Finite-size gap criteria for a 4-state chain with a matrix-product ground state

On an infinite chain with the states |0⟩, |1⟩, |2⟩, |3⟩, Ω has amplitudes ⋯A(s₁)A(s₂)⋯, where
A(0) = [[2,0], [0,−2]]
A(1) = [[0,2], [0,−1]]
A(2) = [[1,1], [2,1]]
A(3) = [[1,−1], [0,2]]
In H = Σhᵢ, each h projects 2 adjacent sites on the kernel of their density matrix in Ω. Bound the bulk gap Δ.

All bounds are rounded outwards (lower ones down, upper ones up). The percentage width comes from the printed bounds.

The entries of A(s₁)A(s₂) give the 2-site states that occur in Ω:
(1,1): 4|00⟩ + 2|02⟩ + 2|03⟩ + 4|12⟩ + 2|20⟩ + 3|22⟩ + |23⟩ + 2|30⟩ − |32⟩ + |33⟩
(1,2): 4|01⟩ + 2|02⟩ − 2|03⟩ − 4|10⟩ − 2|11⟩ + 2|12⟩ + 4|13⟩ − 2|20⟩ + |21⟩ + 2|22⟩ + |23⟩ + 2|30⟩ + 3|31⟩ − 3|33⟩
(2,1): −4|02⟩ − 2|12⟩ + 4|20⟩ + 4|22⟩ + 2|23⟩ + 4|32⟩
(2,2): 4|00⟩ + 2|01⟩ − 2|02⟩ − 4|03⟩ + 2|10⟩ + |11⟩ − |12⟩ − 2|13⟩ − 2|20⟩ + 3|21⟩ + 3|22⟩ − 4|30⟩ − 2|31⟩ + 2|32⟩ + 4|33⟩
They span 4 of 16 dimensions. Products of length 1 span all 2×2 matrices and 2 sites have exactly 4 zero-energy states. So on any longer stretch those differ only by their end indices, and Ω is the infinite chain's only one. The range of h is the orthogonal complement, spanned by these vectors:
|10⟩ + |13⟩
|01⟩ + |10⟩ + |11⟩ − |21⟩ + |31⟩
|10⟩ − 2|11⟩
|01⟩ − |02⟩ + |03⟩ + |10⟩ − |20⟩ + |30⟩
|00⟩ + |01⟩ + |03⟩ + |11⟩ − |12⟩ − |23⟩ − |33⟩
|00⟩ + |03⟩ − |10⟩ − |11⟩ − |22⟩ − |30⟩ + |32⟩
|00⟩ + |03⟩ + |11⟩ − |12⟩ − |20⟩ + |23⟩ − |33⟩
|00⟩ − |03⟩ − |11⟩ + |20⟩ − |22⟩ − |31⟩ − |33⟩
|01⟩ + |11⟩ − |12⟩ + |23⟩ + |30⟩ − |31⟩ − |32⟩
|02⟩ + |03⟩ + |11⟩ + |21⟩ − |30⟩ + |32⟩ − |33⟩
|01⟩ − |02⟩ + |03⟩ + |11⟩ + |12⟩ − |23⟩ − |30⟩ − |33⟩
|00⟩ + |10⟩ + |20⟩ + |21⟩ − |22⟩ − |30⟩ + 2|31⟩ − |33⟩

H² is H plus anticommutators, and only those of overlapping terms can be negative. Projectors obey {h₁,h₂} ≥ −c(h₁ + h₂), where c² is the largest eigenvalue x < 1 of h₁h₂. Its distinct blocks with such an x above 0:
On the 64 states connected to |000⟩ h₁ and h₂ have ranks 48 and 48; x = 0.3865
So c ≤ 0.622: H² ≥ (1 − 2c)H has coefficient −0.244 and fails.

Finite-size criteria. Let εₘ be the least nonzero level of m consecutive terms. Here ε₄ ≥ 0.3937, so for weights wⱼ the translates of (Σwⱼhⱼ)² sum to at least ε₄(Σwⱼ)²H/4, by Cauchy–Schwarz. That sum counts the products of terms n apart with weight qₙ = Σwⱼwⱼ₊ₙ. Compared with q₁H², it lacks only products of commuting terms, which are ≥ 0, and h² = h bounds its excess.
Knabe's flat weights: w = (1, 1, 1, 1), q = (4, 3, 2, 1), so 3H² + H ≥ (4²/4)·0.3937H, and Δ ≥ 0.1916.
Gosset and Mozgunov's j(m + 1 − j): w = (2, 3, 3, 2), q = (26, 21, 12, 4), so 21H² + 5H ≥ (10²/4)·0.3937H, and Δ ≥ 0.230.

The transfer map E(X) = ΣA(s)XA(s)ᵀ is [[6,0,0,6], [2,−1,2,−3], [2,2,−1,−3], [4,2,2,10]] on X₁₁,X₁₂,X₂₁,X₂₂. From (x + 3)(x − 13)(x² − 4x + 12) = 0 its top eigenvalue is λ = 13, with left eigenvector L = [[4,1], [1,6]] and right R = [[24,−3], [−3,28]]. The next in modulus is 3.464e^(±0.30πi), so the correlation length is 0.756.

One site has density matrix [[1080,182,−56,−406], [182,504,87,−441], [−56,87,990,321], [−406,−441,321,780]]/3354. A single mode Σₓe^(ikx)(Oₓ − ⟨O⟩)Ω is orthogonal to Ω, so Δ is at most its energy f/S, where f and S are the Fourier sums over all x of ⟨O₀†HOₓ⟩ and of the connected Cₓ = ⟨O₀†Oₓ⟩. Cₓ and S come from unrounded values. The 9 best distinct bounds from the |s⟩⟨t|, with k the best multiple of π/2 or π/3 for each O:
O | ⟨O⟩ | C₀, C₁, C₂ | f | k | S | Δ ≤
|0⟩⟨1| | 7/129 | 0.147, −0.0286, −0.000390 | 0.181 − 0.0440 cos k | π | 0.208 | 1.09
|0⟩⟨2| | −28/1677 | 0.295, −0.0397, 0.0109 | 0.3378 − 0.02354 cos k | π | 0.4073 | 0.888
|0⟩⟨3| | −0.121 | 0.218, 0.0466, 0.00707 | 0.277 + 0.0588 cos k | 0 | 0.320 | 1.05
|1⟩⟨1| | 84/559 | 0.128, −0.0110, −0.00658 | 0.194 − 0.0295 cos k | π/2 | 0.141 | 1.38
|2⟩⟨0| | −28/1677 | 0.322, −0.0397, 0.0109 | 0.3947 − 0.03838 cos k | π | 0.4342 | 0.998
|2⟩⟨2| | 165/559 | 0.208, 0.0359, −0.0122 | 0.2170 + 0.02941 cos k | π/3 | 0.2701 | 0.858
|2⟩⟨3| | 0.0957 | 0.223, 0.0157, −0.00106 | 0.317 + 0.0311 cos k | π/3 | 0.245 | 1.36
|3⟩⟨0| | −0.121 | 0.307, 0.0466, 0.00707 | 0.457 + 0.0589 cos k | 0 | 0.410 | 1.26
|3⟩⟨1| | −0.131 | 0.133, 0.0200, −0.00355 | 0.195 + 0.0353 cos k | π/3 | 0.159 | 1.34
Optimizing a plane wave of one tensor B that replaces the A's on 1, 2, 3, 4 sites (12, 48, 192, 768 parameters, 4 s) gives Δ ≤ 0.401, 0.393, 0.392, 0.392 at k = 13π/48.

The lower bounds from each length follow. A semidefinite program also finds a γ for which H² − γH splits into positive m-term pieces and positive distant products, so Δ ≥ γ.
m | largest matrix | εₘ ≥ | Knabe | Gosset–Mozgunov | unknowns in the program | γ | seconds
2 | 64 | 0.3782 | none | none | 78 | 0.210 | 0.04
3 | 256 | 0.3879 | 0.0818 | 0.122 | 1830 | 0.375 | 4
4 | 1024 | 0.3937 | 0.1916 | 0.230 | – | not run | 0.9

So 0.375 ≤ Δ ≤ 0.392, a width of 4.3% of the upper bound.

Multiplying A(0) by t and rebuilding h gives these brackets, from γ on 3 terms and B on 3 sites:
t | correlation length | Δ
1/3 | 0.876 | 0.106 to 0.108
1/2 | 0.785 | 0.191 to 0.194
1 | 0.756 | 0.375 to 0.392
2 | 1.93 | 0.0594 to 0.0779
3 | 3.90 | 0 to 0.0159